Certifying the spin gap of calicene in the Hubbard model

The molecule is C₈H₆, with the SMILES C1=CC(=C2C=C2)C=C1. Its eight carbons, numbered in that order, have one π orbital each, and the nine bonds are 1–2–3–4–5–6, 7–8, 1–8, 3–7 and 4–6. The Hamiltonian is H = −t Σ hᵢⱼ + U Σ nᵢ↑nᵢ↓, where hᵢⱼ = Σσ (c†ᵢσ cⱼσ + h.c.) hops along a bond. Here t = 1 and U = 2, so energies are in units of t.

For eight π electrons in this finite lattice model, E(S) is the lowest energy with total spin S. Which spin lies lowest, and by how much?

Bounds are rounded outwards (lower ones down, upper ones up). Gaps and percentages come from the rounded numbers.

The Hückel levels are −2.359, −1.816, −0.677, −0.618, 0.871, 1, 1.618 and 1.980, so eight free electrons close a shell below a gap of 1.489. Atom by atom, the frontier orbitals are (0.37, 0.60, 0, 0, 0, 0, −0.60, −0.37) at −0.618 and (0.20, −0.37, 0.13, 0.63, −0.34, −0.34, −0.37, 0.20) at 0.871. The odd ring on atoms 4, 5 and 6 puts the graph outside Lieb's theorem. The table has the first four of the five possible spins.

S | multiplets | free electrons | E(S) ≤ (numerical eigenvector)
0 | 1,764 | −10.94 | −7.230
1 | 2,352 | −9.45 | −6.316
2 | 720 | −7.77 | −5.061
3 | 63 | −4.34 | −2.896

The trial states suggest Δ = E(1) − E(0) ≈ 0.914, but a positive lower bound on Δ needs a lower bound on E(1) above −7.230. We minimize ⟨H⟩ over moments for which ⟨A†B⟩ is a positive semidefinite matrix, and verify the dual solution in interval arithmetic. The sector enters as ⟨A†Z⟩ = 0 for Z = Σnᵢ − 8 and the total Sᶻ − S and S⁺, which annihilate a multiplet's top state. Moments are averaged over the four permutations of the atoms that preserve H. Rung 0 draws A and B from 1, cᵢσ, nᵢ, nᵢ↑nᵢ↓, cᵢ↑cᵢ↓ and the spins Sᵢ, and each later rung adds a family, all together with adjoints, spin-rotated images and i ↔ j.

rung | added | moments | seconds | E(0) ≥ | E(1) ≥ | Δ ≥ | Δ ≤
0 | – | 105 and 188 | 0.2 | −10.064 | −9.358 | −2.128 | 3.748
1 | nᵢ↓cᵢ↑ on the 8 atoms | 144 and 266 | 0.3 | −7.566 | −6.819 | 0.411 | 1.250
2 | Sᶻᵢcⱼ↑ + S⁻ᵢcⱼ↓ on the 9 bonds | 282 and 559 | 0.6 | −7.323 | −6.536 | 0.694 | 1.007
3 | Sᶻᵢcₖ↑ + S⁻ᵢcₖ↓ on the 9 pairs i, k two bonds apart | 489 and 1048 | 2.5 | −7.276 | −6.491 | 0.739 | 0.960
4 | nᵢcⱼ↑ on the 9 bonds | 746 and 1588 | 7.8 | −7.263 | −6.436 | 0.794 | 0.947
5 | c†ⱼ↓cᵢ↑cᵢ↓ on the 9 bonds | 1073 and 2258 | 15 | −7.248 | −6.394 | 0.836 | 0.932
6 | c†c and cc on all 28 pairs (the D, Q and G conditions) | 1301 and 2897 | 33 | −7.243 | −6.346 | 0.884 | 0.927

Rung 1 is the first to prove Δ > 0, and the last bracket is 4.7% as wide as the expected gap. For the other spins, rung 1 without the condition on S⁺ gives E(S) ≥ −5.396 for all S ≥ 2. So the ground state is a singlet, and these bounds put every other spin at least 0.884 higher. Here the sectors are small enough for verified Cholesky factorizations of H − E. With the numerical eigenvectors they give −7.2301 ≤ E(0) ≤ −7.2300 and −6.3166 ≤ E(1) ≤ −6.3165, so 0.9134 ≤ Δ ≤ 0.9136. The differences of each rung's two lower bounds, 0.747, 0.787, 0.785, 0.827, 0.854 and 0.897 from rung 1 on, are only estimates. At rung 4, a rotation-invariant mixture with only ⟨S²⟩ ≥ 2 has 746 moments and gives E(1) ≥ −7.102, a loss of 0.666. Keeping Sᶻ = 1 but dropping the condition on S⁺ gives −6.437, a loss of 0.001.

Some uncertified moments at rung 6, beside the symmetry-averaged trial states', are:

moment | S = 0, optimum | S = 0, trial | S = 1, optimum | S = 1, trial
⟨Sᶻ₁⟩ | 0.000 | 0.000 | 0.076 | 0.068
⟨Sᶻ₂⟩ | 0.000 | 0.000 | 0.265 | 0.301
⟨Sᶻ₃⟩ | 0.000 | 0.000 | −0.033 | −0.065
⟨Sᶻ₄⟩ | 0.000 | 0.000 | 0.220 | 0.254
⟨Sᶻ₅⟩ | 0.000 | 0.000 | 0.066 | 0.037
⟨h₁₂⟩ | 1.379 | 1.387 | 0.779 | 0.700
⟨h₁₈⟩ | 1.094 | 1.093 | 1.426 | 1.528
⟨h₂₃⟩ | 1.005 | 1.006 | 0.979 | 0.997
⟨h₃₄⟩ | 1.094 | 1.093 | 1.057 | 1.083
⟨h₄₅⟩ | 0.995 | 0.999 | 0.673 | 0.621
⟨h₅₆⟩ | 1.466 | 1.468 | 1.473 | 1.625
electrons per orbital at −0.677 | 1.924 | 1.929 | 1.815 | 1.907
electrons per orbital at −0.618 | 1.933 | 1.940 | 1.103 | 1.014
electrons per orbital at 0.871 | 0.084 | 0.077 | 0.886 | 0.981
electrons per orbital at 1.000 | 0.045 | 0.043 | 0.174 | 0.081

For other values of U the first rungs give these lower bounds on Δ.

U | E(0) ≤ | E(1) ≤ | difference | rung 1 | rung 2 | rung 3 | rung 4 | rung 5
1 | −8.964 | −7.740 | 1.224 | 1.024 | 1.134 | 1.159 | 1.187 | 1.203
4 | −4.699 | −4.306 | 0.393 | −0.515 | 0.035 | 0.116 | 0.162 | 0.220
8 | −2.617 | −2.440 | 0.177 | −0.699 | −0.117 | −0.035 | −0.012 | 0.019
16 | −1.357 | −1.266 | 0.091 | −0.422 | −0.062 | −0.007 | 0.004 | 0.012